One hole at infinite repulsion on a strip of five triangles

Six electrons, at most one to a site, move with the hopping T for each spin, whose one-particle matrix is also called T. For this Hamiltonian H, enclose the lowest eigenvalue E₀, and compare it with the fully polarized states, for
  (a) T = −(c₁†c₂ + 2c₁†c₃ + c₂†c₃ + c₂†c₄ + c₃†c₄ + c₃†c₅ + c₄†c₅ + c₄†c₆ + c₅†c₆ + 2c₅†c₇ + c₆†c₇ + h.c.)
  (b) T = −(c₁†c₂ + 3c₁†c₃ + 3c₂†c₃ + c₂†c₄ + c₃†c₄ + c₃†c₅ + 3c₄†c₅ + 3c₄†c₆ + c₅†c₆ + 3c₅†c₇ + c₆†c₇ + h.c.)
  (c) T = −(3c₁†c₂ + 3c₁†c₃ + 2c₂†c₃ + c₂†c₄ + c₃†c₄ + c₃†c₅ + c₄†c₅ + c₄†c₆ + 2c₅†c₆ + 3c₅†c₇ + 3c₆†c₇ + h.c.)

Bounds are rounded outwards (lower ones down, upper ones up). Percentages come from the rounded numbers as printed.

(a) Split a state by the hole's site. Each hop maps one part unitarily onto another, so by Cauchy–Schwarz the energy is at least that of one particle whose amplitudes are the parts' norms, with every hopping negative (Nagaoka). For a positive vector, the least ratio of image to vector bounds that matrix from below. The negative hoppings map (14, 13, 20, 17, 20, 13, 14) to (−53, −51, −78, −66, −78, −51, −53), so E₀ ≥ −51/13 ≥ −3.9231.

Among polarized electrons the hole moves with −T. For the hole's amplitudes x in a polarized state, xᵀ(3 − T)x = (1/3)(3x₁ + x₂ + 2x₃)² + (1/3)(2x₅ + x₆ + 3x₇)² + (1/24)(8x₂ + x₃ + 3x₄)² + (1/24)(3x₄ + x₅ + 8x₆)² + (1/104)(13x₃ + 7x₄ + 8x₅)² + (35/312)(x₄ + 3x₅)² + (5/3)x₄², so no polarized state lies below −3.

Pair the electrons instead, in singlets (i,j) = (c†ᵢ↑c†ⱼ↓ + c†ⱼ↑c†ᵢ↓)/√2, and add up one pairing for each site of the hole:
hole | singlets | amplitude a
1 | (2,6)(3,7)(4,5) | 3
2 | (1,7)(3,4)(5,6) | −1
3 | (1,7)(2,6)(4,5) | 5
4 | (1,7)(2,6)(3,5) | 4
5 | (1,7)(2,6)(3,4) | 5
6 | (1,7)(2,3)(4,5) | −1
7 | (1,5)(2,6)(3,4) | 3
A hop moves one end of a singlet, and each loop of 2k sites by which two pairings differ gives their overlap a factor (−½)ᵏ⁻¹. The hops have the overlaps 1/4 on 1–2, 6–7; 1 on 1–3, 3–4, 3–5, 4–5, 5–7; −1/2 on 2–3, 2–4, 4–6, 5–6. So ⟨H⟩ = −2Σ |Tᵢⱼ|·overlap·aᵢaⱼ/Σ aᵢ² = −2(−3/4 + 30 + 5/2 + 2 + 20 + 25 + 20 + 2 + 5/2 + 30 − 3/4)/86 = −265/86 ≤ −3.0813, and no ground state is fully polarized.

Hence −3.9231 ≤ E₀ ≤ −3.0813, a gap of 27% of the trial energy's depth below the spectrum's mean (at 0). Numerically (uncertified) E₀ ≈ −3.4474, so the lower bound has 57% of the slack.

(b) The negative hoppings map (11, 14, 19, 23, 22, 16, 13) to (−71, −91, −120, −147, −143, −104, −82), so E₀ ≥ −13/2 = −6.5.

For the hole's amplitudes x in a polarized state, xᵀ(5 − T)x = (1/5)(5x₁ + x₂ + 3x₃)² + (1/5)(3x₅ + x₆ + 5x₇)² + (1/120)(24x₂ + 12x₃ + 5x₄)² + (1/8)(4x₃ + x₄ + 2x₅)² + (1/120)(15x₄ + 2x₅ + 24x₆)² + (1/96)(15x₄ + 16x₅)² + (43/96)x₄², so no polarized state lies below −5.

Pair the electrons instead:
hole | singlets | amplitude a
1 | (2,4)(3,7)(5,6) | 1
2 | (1,7)(3,4)(5,6) | 3
3 | (1,7)(2,4)(5,6) | 3
4 | (1,7)(2,3)(5,6) | 7
5 | (1,7)(2,3)(4,6) | 6
6 | (1,7)(2,3)(4,5) | 5
7 | (1,5)(2,3)(4,6) | 3
The hops have the overlaps −1/2 on 1–2, 3–5, 6–7; 1 on 1–3, 2–3, 2–4, 3–4, 4–5, 4–6, 5–6, 5–7. So ⟨H⟩ = −2(−3/2 + 9 + 27 + 21 + 21 − 9 + 126 + 105 + 30 + 54 − 15/2)/138 = −125/23 ≤ −5.4347, and no ground state is fully polarized.

Hence −6.5 ≤ E₀ ≤ −5.4347, a gap of 20% of the trial energy's depth below the spectrum's mean (at 0). Numerically E₀ ≈ −5.7180, so the lower bound has 73% of the slack.

(c) The negative hoppings map (22, 21, 24, 15, 24, 21, 22) to (−135, −129, −147, −90, −147, −129, −135), so E₀ ≥ −43/7 ≥ −6.1429.

For the hole's amplitudes x in a polarized state, xᵀ(4 − T)x = (1/4)(4x₁ + 3x₂ + 3x₃)² + (1/4)(3x₅ + 3x₆ + 4x₇)² + (1/28)(7x₂ − x₃ + 4x₄)² + (1/28)(4x₄ − x₅ + 7x₆)² + (4/35)(2x₃ + 5x₄ + 2x₅)² + (1/1540)(44x₃ + 19x₅)² + (45/44)x₅², so no polarized state lies below −4.

Pair the electrons instead:
hole | singlets | amplitude a
1 | (2,3)(4,6)(5,7) | 7
2 | (1,3)(4,6)(5,7) | 6
3 | (1,2)(4,6)(5,7) | 7
4 | (1,6)(2,3)(5,7) | −1
5 | (1,2)(3,7)(4,6) | 2
6 | (1,2)(3,4)(5,7) | −1
7 | (1,2)(3,5)(4,6) | 1
The hops have the overlaps 1 on 1–2, 1–3, 2–3, 3–5, 5–7; −1/2 on 2–4, 3–4, 4–6, 5–6, 6–7; 1/4 on 4–5. So ⟨H⟩ = −2(126 + 147 + 84 + 3 + 7/2 + 14 − 1/2 − 1/2 + 2 + 6 + 3/2)/141 = −772/141 ≤ −5.4751, and no ground state is fully polarized.

Hence −6.1429 ≤ E₀ ≤ −5.4751, a gap of 12% of the trial energy's depth below the spectrum's mean (at 0). Numerically E₀ ≈ −5.7835, so the lower bound has 54% of the slack.